Temple's bound for H₆⁵⁺ as an uneven chain

Nuclei 1–6, each of charge 1, are fixed on the z axis at 0, 1.5, 3, 4.5, 6 and 8.25. An electron in ℝ³, at distances r₁, …, r₆ from them, has H = −½Δ − 1/r₁ − … − 1/r₆ in atomic units. We enclose its ground energy E from a trial function's mean ⟨H⟩ and variance σ².

Bounds are rounded outwards (lower ones down, upper ones up), and gaps come from the printed numbers. Each basis's ⟨H⟩ and Eckart's numerator are rounded up, and ρ and Eckart's denominator down.

The point group is C∞v, and no two sites are equivalent. The distances, which the sums use unrounded, are
site | to 1 | to 2 | to 3 | to 4 | to 5 | to 6 | others' charge/distance, summed | ⟨H⟩ in its 1s orbital
1 | 0 | 1.5 | 3 | 4.5 | 6 | 8.25 | 1.51 | −1.92
2 | 1.5 | 0 | 1.5 | 3 | 4.5 | 6.75 | 2.04 | −2.37
3 | 3 | 1.5 | 0 | 1.5 | 3 | 5.25 | 2.19 | −2.52
4 | 4.5 | 3 | 1.5 | 0 | 1.5 | 3.75 | 2.16 | −2.49
5 | 6 | 4.5 | 3 | 1.5 | 0 | 2.25 | 1.83 | −2.23
6 | 8.25 | 6.75 | 5.25 | 3.75 | 2.25 | 0 | 1.17 | −1.65

The ground state has no node, so the group leaves it unchanged, and all trial functions below are invariant too. If ρ is at most the next level of that symmetry, then ⟨(H−E)(H−ρ)⟩ ≥ 0, so E ≥ ⟨H⟩ − σ²/(ρ − ⟨H⟩) once ⟨H⟩ < ρ. Birman–Schwinger with N Sturmian shells on each of the 6 sites and a bounded tail certifies these floors under the first three such levels:
N | lowest | second | third | time
2 | −3.90 | −3.79 | −3.65 | 20 ms
4 | −2.96 | −2.74 | −2.46 | 20 ms
6 | −2.80 | −2.52 | −2.20 | 30 ms
8 | −2.76 | −2.46 | −2.12 | 60 ms
12 | −2.75 | −2.44 | −2.09 | 0.2 s
20 | −2.741 | −2.428 | −2.078 | 2.0 s
So take ρ = −2.43.

As a first trial function u, add up
e^(−1.5r₁²);
6e^(−1.5r₂²);
2e^(−0.2r₃²) + 10e^(−1.5r₃²);
2e^(−0.2r₄²) + 9e^(−1.5r₄²);
3e^(−1.5r₅²).
With T = −½Δ and V = T − H, normalized u has ⟨T⟩ = 0.762, ⟨V⟩ = 3.442, ‖Tu‖² = 1.869, 2⟨Tu,Vu⟩ = 7.469 and ⟨V²⟩ = 13.533. So ⟨H⟩ is in [−2.680, −2.679] and σ² = ‖Hu‖² − ⟨H⟩² ≈ 1.869 − 7.469 + 13.533 − 7.181, from unrounded integrals, is at most 0.753, which gives E ≥ −2.680 − 0.753/0.249 ≥ −5.71.

Now give each site Gaussians with exponents 0.04×2.5ʲ, j = 0–31 for s, 1–10 for p, 1–6 for d and 2–4 for f, and keep their combinations of that symmetry; the interval integrals take 14 s. Temple uses the Ritz vector, and Lehmann's bound is Temple's maximized over the basis, which grows in j or in angular momentum, whichever gives the smaller σ². The split is the percentage of σ² within 0.1 of a site, from 0.1 to 1, and beyond 1 (uncertified).
basis | size | ⟨H⟩ | σ² ≤ | split | Temple | Lehmann | its gap/(−E)
s, j≤3 | 24 | −2.681 | 0.644 | 41/52/7 | −5.25 | −5.09 | 88%
s, j≤6 | 42 | −2.736 | 0.322 | 86/14/<1 | −3.79 | −3.69 | 35%
s, j≤10 | 66 | −2.737 | 0.0691 | 84/15/1 | −2.97 | −2.96 | 8.1%
s, j≤15 | 96 | −2.7376 | 0.0180 | 39/56/5 | −2.797 | −2.790 | 1.9%
sp, j≤15 | 156 | −2.7386 | 0.0105 | 62/33/5 | −2.773 | −2.770 | 1.1%
sp, j≤20 | 186 | −2.7386 | 0.00486 | 19/71/10 | −2.755 | −2.752 | 0.49%
spd, j≤20 | 222 | −2.73903 | 0.000653 | 95/4/1 | −2.7412 | −2.7412 | 0.079%
spd, j≤25 | 252 | −2.739033 | 9.74×10⁻⁵ | 69/25/6 | −2.73935 | −2.73932 | 0.010%
spd, j≤31 | 288 | −2.7390339 | 3.78×10⁻⁵ | 20/65/15 | −2.739157 | −2.739129 | 0.0035%
spdf, j≤31 | 306 | −2.7390339 | 3.30×10⁻⁵ | 19/63/18 | −2.739141 | −2.739121 | 0.0032%
In the last row Temple's bound is 3.30×10⁻⁵/0.309 ≈ 0.00011 under ⟨H⟩, and beats the Sturmian floor −2.741.

Raising the top exponent from 3.6×10⁶ to 3.6×10⁸ divides σ² by 6.7 and lifts Temple's bound by 0.0019, while the unrounded ⟨H⟩ moves by less than 10⁻⁹. A missing cusp costs variance in proportion to (charge × ψ)² at the site. The best ψ has |ψ| = 0.083 at {1}, |ψ| = 0.32 at {2}, |ψ| = 0.54 at {3}, |ψ| = 0.47 at {4}, |ψ| = 0.19 at {5} and |ψ| = 0.011 at {6}, which, counting every site, predicts shares of 1%, 16%, 44%, 34%, 5% and <1%; within 0.1 of the sites, the row spd, j≤20 has 1%, 15%, 45%, 34%, 5% and <1% (rounded to total 100%).

Leaving out some of the 306 functions moves the two unrounded bounds as follows:
left out | ⟨H⟩ rises by | Lehmann falls by
j>10 | 5.8×10⁻⁶ | 0.18
exponents up to 0.1 | 3.6×10⁻⁶ | 3.4×10⁻⁵
p | 0.00015 | 0.0068
d | 0.00028 | 0.0087
f | 9.1×10⁻⁸ | 8.4×10⁻⁶
those on {1} | 0.00039 | 0.00059
those on {2} | 0.0056 | 0.0030
those on {3} | 0.017 | 0.091
those on {4} | 0.012 | 0.012
those on {5} | 0.0021 | 0.0014
those on {6} | 1.6×10⁻⁵ | 0.00015

The second level's floor from N = 2, −3.79, is under E itself and can't serve as ρ. With ρ = −2.52 from N = 6, Temple's last gap would be 0.00015 in place of 0.00011. Lehmann's method with two levels under ρ = −2.08 gives E ≥ −2.739075. Its floor for the second level of this symmetry, with the second Ritz value, puts that level in [−2.426135, −2.426054], which is [0.31289, 0.31303] above E. By Eckart's inequality, at most (⟨H⟩ − E)/(ρ − E) ≤ 4.2×10⁻⁵/0.309 ≤ 0.00014 of the last Ritz vector's squared norm lies outside the true state. Altogether −2.739075 ≤ E ≤ −2.7390339.